Which of these steps are valid? Checking proposed lower bounds for the ²D energy of Se²⁹⁺

In Se²⁹⁺, N = 5 electrons move around a fixed nucleus of charge Z = 34. In atomic units their nonrelativistic Hamiltonian is H = Σ h_i + Σ 1/r_ij, with h = −½∇² − Z/r and the second sum over the 10 pairs. We bound E, the lowest energy with total spin S = 1/2, orbital angular momentum L = 2 and even parity, in the continuum and not just in a basis set. H conserves those and the z components of S and L, so we fix them all. States and levels of H always mean those of this sector. Working is shown rounded, but the final bounds have been verified in interval arithmetic from the exact integrals. Bounds on E are rounded outwards, and other bounds may be too. Some working uses unrounded values, so its last digits may not match, and a number printed as zero may only be small.

Shells and pairs
The levels of h are −Z²/2n², which is −578 for the K shell (1s) and −144.5 for the L shell (2s and 2p). Call everything orthogonal to them external, or X. There h ≥ −Z²/18 = −64.2. The lowest occupation of the shells is K²L³, with a one-electron energy of −(11/8)Z² = −1589.5. Its only ²D term comes from the configuration 1s² 2s 2p². Call it Φ. Here are the hydrogenic pair states, with the mean number of pairs that Φ has in each.
pair | number | ⟨r₁₂⟩ | ⟨1/r₁₂⟩
1s² ¹S | 1 | 0.06434 | 21.25
1s2s ¹S | 1/2 | 0.1815 | 7.882
1s2s ³S | 3/2 | 0.1842 | 6.390
1s2p ¹P° | 1 | 0.1502 | 8.836
1s2p ³P° | 3 | 0.1583 | 7.675
2s² ¹S | 0 | 0.2490 | 5.113
2s2p ¹P° | 1/2 | 0.1978 | 6.508
2s2p ³P° | 3/2 | 0.2619 | 4.516
2p² ¹S | 0 | 0.2009 | 7.371
2p² ³P | 0 | 0.2123 | 5.578
2p² ¹D | 1 | 0.2078 | 6.295
The pairs 2s² ¹S and 2p² ¹S have the same symmetry. The element between them is 0.05552 for r₁₂.

The upper bound
Summed over the pairs, the repulsion is 21.25 + (1/2)·7.882 + (3/2)·6.390 + 8.836 + 3·7.675 + (1/2)·6.508 + (3/2)·4.516 + 6.295 = 83.0, so the hydrogenic state has the energy −1506.5. With Z − q in place of Z in its orbitals, it has −(11/8)(Z² − q²) + 2.440(Z − q). That is least at q = 0.887, and gives E ≤ −1507.6. Hydrogenic orbitals with the separate charges 33.6 for 1s, 32.6 for 2s and 31.7 for 2p, made orthogonal in order of n, give E ≤ −1508.4.

A valid lower bound to start from
Bazley's inequality says that 1/r₁₂ ≥ Π(Π r₁₂ Π)⁻¹Π for any projector Π on pair states. For each pair we may choose Π according to where the other electrons are, since that commutes with everything that acts on the pair. Take Π to project on the KK, KL or LL pair states, whichever makes the number of K electrons 2. The resulting Hamiltonian conserves the occupation of the shells. With two K electrons, each pair within the K and L shells keeps a repulsion of 1/⟨r₁₂⟩. The exception is 2s² ¹S with 2p² ¹S, whose 2 × 2 matrix has to be inverted. That gives them 4.280 and 5.303, with −1.183 between them. All other pairs keep nothing.

Φ keeps a repulsion of 15.54 + (1/2)·5.510 + (3/2)·5.430 + 6.656 + 3·6.318 + (1/2)·5.055 + (3/2)·3.818 + 4.813 = 65.1, which gives an energy of −1524.4. Each other occupation that occurs in the sector has a floor under its energy.
occupation | one-electron energy ≥ | lowest term | repulsion kept | floor
K²L²X | −1509.2 | 1s² 2s² with 1s² 2p² ¹S | 41.3 | −1467.9
K²LX² | −1428.9 | 1s² 2s ²S | 26.4 | −1402.5
Of the remaining occupations that symmetry doesn't rule out, K²X³ has the lowest floor, −1333.1.
So −1524.4 ≤ E ≤ −1508.4. Here, as exercises, are some proposals for other steps that a proof might take. We set them knowing the answers, and any of them may be wrong on purpose. An operator inequality has to hold in every state, so one test function can refute it, but only an argument can confirm it.

Proposal 1
Bound the repulsion from above by the kinetic energy, so as to control a term of the wrong sign. For triplet pairs such as 1s2s ³S, use 1/r₁₂ ≤ 0.015(−½∇₁² − ½∇₂²) + 2.1.
Check: In that state the two sides are 6.39 and 12.9. The pair's kinetic energy is that of its centre of mass, which can be as small as we like, plus −∇² in the relative position. A triplet's relative motion has odd angular momentum, at least l = 1. So we need the lowest such level of the hydrogenic operator −0.015∇² − 1/r, which is −1/(16·0.015) = −4.17, to be at least −2.1. The step is false.

Proposal 2
Give both ψ = 2s2p ³P° and the excited pair ψ′ = 2s3p ³P° some repulsion, with 1/r₁₂ ≥ 3.22|ψ⟩⟨ψ| + 2.3|ψ′⟩⟨ψ′|.
Check: The mean distances are 0.2619 and 0.4144, whose inverses are 3.82 and 2.41, so each term would be valid alone. But the two states have the same symmetry, and r₁₂ has an element of size 0.0482 between them. The sum is valid exactly if the 2 × 2 matrix of r₁₂ is at most diag(1/3.22, 1/2.3). The diagonal margins are 0.0486 and 0.0204, and their geometric mean, 0.0315, has to be at least that element. So the step is false. The second coefficient would have to come down to 1/(0.4144 + 0.0482²/0.0486) = 2.16.

Proposal 3
For the pair state ψ = 1s2p ³P°, use 1/r₁₂ ≥ w|ψ⟩⟨ψ| with w = (4/5)⟨1/r₁₂⟩.
Check: Here w = (4/5)·7.675 = 6.14. The sharpest test is the function f = r₁₂ψ, for which the left side is ⟨f|1/r₁₂|f⟩ = ⟨r₁₂⟩ = 0.158 and the right side is w⟨r₁₂⟩² = 0.154. So the step is valid, and follows from Bazley's inequality, which keeps 1/0.1583 = 6.32.

Proposal 4
Use Temple's inequality, E ≥ μ − σ²/(β − μ), where μ and σ² are the mean and variance of H in Φ. For the second level β, take μ plus the one-electron energy needed to reach K²L²X.
Check: Here μ = −1506.5 and σ² = 683. With β = −1426.3, the formula gives −1515.1. The inequality needs β to be above μ, and no higher than the true second level. This β assumes that an excited state has as much repulsion as Φ. But the matrix of H on Φ and the hydrogenic 1s² 2s 2p 3p states of the same term has a second eigenvalue of −1439.9, and the true second level can only be lower. So the step is false. What we have proved is that H is at least −1467.9 on the sector's states orthogonal to Φ, so by the min-max principle its second level is at least that. With that β, Temple's inequality gives E ≥ −1524.3.

Proposal 5
Replace the repulsion by a simpler function, with 1/r₁₂ ≥ 11 − 32r₁₂.
Check: The function 1/r + 32r is least at r = 1/√32 = 0.177, where it is 11.3. That has to be at least 11, so the step is valid. Summed over the pairs of Φ, the right side has the mean 10·11 − 32·1.76 = 53.8, against the 65.1 that Bazley's inequality keeps.

Proposal 6
Let the pair state ψ = 2p² ¹D keep more, at the price of an attraction in every other pair state: 1/r₁₂ ≥ 5.51|ψ⟩⟨ψ| − κ(1 − |ψ⟩⟨ψ|), with κ = 20.
Check: This gives up 6.295 − 5.51 = 0.785 in ψ. Test it on f = [1 + c(r₁₂ − ⟨r₁₂⟩)]ψ, which keeps the electrons further apart and has ⟨ψ|f⟩ = 1. With u = ⟨r₁₂⟩⟨1/r₁₂⟩ − 1 = 0.308, its repulsion is ⟨1/r₁₂⟩ − 2cu + c²u⟨r₁₂⟩, and its weight outside ψ is c² times the variance of r₁₂, which is 0.00874. At the worst c, 1.29, we find that ψ must give up at least 0.308²/(0.308·0.208 + 20·0.00874) = 0.397. The step passes that test, but a test is no proof. For a sufficient condition, the Schur complement shows that it is enough to give up 1/(1/Δ + κ/σ²), where Δ = ⟨1/r₁₂⟩ − 1/⟨r₁₂⟩ = 1.48 and σ² = 25.3 is the variance of 1/r₁₂. That comes to 0.683, so the step is valid.

Proposal 7
Use the screened 2p orbitals of charge 31.7, with projector p, in place of the hydrogenic ones. For l = 1, bound the one-electron operator by h ≥ −144.50p − 100(1 − p).
Check: In the screened orbital itself ⟨h⟩ = −143.84, so no harm shows there. But h couples it to other orbitals. Its squared overlap with the true 2p is [4·31.7·34/65.7²]⁵ = 0.99389. In the true orbital the left side is −144.50, and the right side is −144.50·0.99389 − 100·0.00611 = −144.23. So the step is false. To find a valid coefficient, note that h + 100 has one negative level with l = 1, and that the next level of h is −64.22. So the mean of its inverse in the screened orbital is at most G = −0.99389/44.50 + 0.00611/35.78 = −0.02216. Since that is negative, h + 100 ≥ p/G. Any coefficient of p up to −100 + 1/G = −145.12 is therefore valid.